The head of the 3 ← 0 band of ²⁰³Tl⁸¹Br

For the ¹Σ⁺ state of ²⁰³Tl⁸¹Br, let ρ = r/(2.66 Å) > 0 be the scaled bond length and z = 1 − 1/ρ. At rotational quantum number J, in cm⁻¹,

H_J = 0.04118(−d²/dρ² + J(J + 1)/ρ²) + V, V = 216400z² − 275000z³ − 144000z⁴ − 790000z⁵ + 15000000z⁶.

The constant B = 0.04118 belongs to the reduced mass 57.853 u. V was fitted to CCSD(T)/def2-TZVPP energies from 2.45 to 3.02 Å (rms error 0.6 cm⁻¹ about its unrounded minimum) and made to keep a single well outside that range; the rounded numbers define H_J.

Its eigenvalues are E(v, J), v = 0, 1, …. The R branch has lines R(J) = E(3, J + 1) − E(0, J). Find a J at which they stop rising and turn back, and prove it. All claims are about this model, not about experiment.

Bounds, including derived ones, are rounded outwards (lower ones down, upper ones up). Widths come from the rounded bounds, not all of which are printed.

An uncertified grid solution has rotational constants B₀ = 0.0411186 and B₃ = 0.0407481. With m = J + 1 the lines are then near 561.14 + 0.0818667m − 0.0003705m², highest at J ≈ 109.48. The centrifugal term −4Dm³, with D = 0.04118²/216400 = 7.84×10⁻⁹, moves this to 108.0, and the grid's own lines peak at J = 108. A proof needs opposite signs for

R(108) − R(107) = E(3, 109) − E(3, 108) − E(0, 108) + E(0, 107),
R(109) − R(108) = E(3, 110) − E(3, 109) − E(0, 109) + E(0, 108).

Upper bounds alone decide neither. Sharp lower bounds up to v = 3 need a rough one on v = 4. Sturm's theorem gives V ≥ 174700(z − 0.0009)² − 1 on z < 1. This Kratzer potential has the exact levels 174700·0.9991²·(1 − g/n²) − 1, with g = 174700/0.04118 = 4242350.66 and n = v + ½ + √(g + (J + ½)²). Hence E(4, 107) ≥ 1229.1 (n = 2067.000159), E(4, 108) ≥ 1237.9 (n = 2067.052522), E(4, 109) ≥ 1246.7 (n = 2067.105368) and E(4, 110) ≥ 1255.7 (n = 2067.158698).

At J = 109, the 4 functions ρ^(2273 + k) exp(−2260ρ), k = 0, 1, 2, 3, have Ritz values θ = 586.17360, 772.64699, 958.25921, 1143.03742, rounded up. The residuals (H − θᵢ)φᵢ of the Ritz vectors have the Gram matrix

G ≈ [0.304675, −2.41261, 0.116281, 0.162412; −2.41261, 19.3251, −3.60577, 1.85931; 0.116281, −3.60577, 48.9792, −9.18288; 0.162412, 1.85931, −9.18288, 96.9719].

The distances to 1246.7 are d = 660.526, 474.053, 288.441, 103.663. Lehmann's lower bounds are the eigenvalues of the matrix form of Temple's formula,

θᵢδᵢⱼ − Gᵢⱼ/√(dᵢdⱼ) ≈ [586.17313, 0.00431, −0.00027, −0.00062; 0.00431, 772.60622, 0.00975, −0.00839; −0.00027, 0.00975, 958.08940, 0.05311; −0.00062, −0.00839, 0.05311, 1142.10196],

namely E(0, 109) ≥ 586.17313, E(1, 109) ≥ 772.60621, E(2, 109) ≥ 958.08938 and E(3, 109) ≥ 1142.10197.

The table's first two rows take their upper bounds from ρ^2273 to ρ^2276, times exp(−2260ρ), and each later row adds one power at either end. Widths of enclosures are relative to 2B = 0.08236, the spacing of lines near the band's origin. Bounds that are not printed are kept to 7 decimals. Lehmann's times leave out optimizing the Kratzer potential and the exponents.

lower bounds | width of E(0, 109) | width of E(3, 109) | R(108) − R(107) | R(109) − R(108) | time
Kratzer | 13900% | 77600% | [−76, 76] | [−76, 76] | 200 ms
Lehmann, 4 functions | 0.57% | 1140% | [−1.0, 1.0] | [−1.0, 1.0] | 20 ms
Lehmann, 6 functions | 0.0021% | 1120% | [−1.0, 1.0] | [−1.0, 1.0] | 20 ms
Lehmann, 8 functions | 0.00012% | 1.2% | [−0.0009, 0.0012] | [−0.0016, 0.0004] | 30 ms
Lehmann, 10 functions | 0.00012% | 0.013% | [0.000154, 0.000175] | [−0.000614, −0.000591] | 40 ms
Lehmann, 12 functions | 0.00012% | 0.00073% | [0.0001644, 0.0001658] | [−0.0006026, −0.0006011] | 50 ms

Both signs are first decided with 10 functions. The last row gives

J | E(0, J) | E(3, J + 1) | R(J)
107 | [568.4079307, 568.4079308] | [1134.0209006, 1134.0209012] | [565.6129698, 565.6129705]
108 | [577.2499955, 577.2499956] | [1142.8631305, 1142.8631311] | [565.6131349, 565.6131356]
109 | [586.1731876, 586.1731877] | [1151.7857207, 1151.7857214] | [565.6125330, 565.6125338]

So the R branch of ²⁰³Tl⁸¹Br turns back at J = 108, about 4.47 cm⁻¹ above the band's origin. The rigid estimate 109.48 is 1 line too late, and the corrected one, 108.0, names the right line.

Gaps and ratios use the printed bounds unless stated. Intermediate decimals and uncertified values are each rounded from full precision, but the formula for the lines and both estimates of J use the printed constants.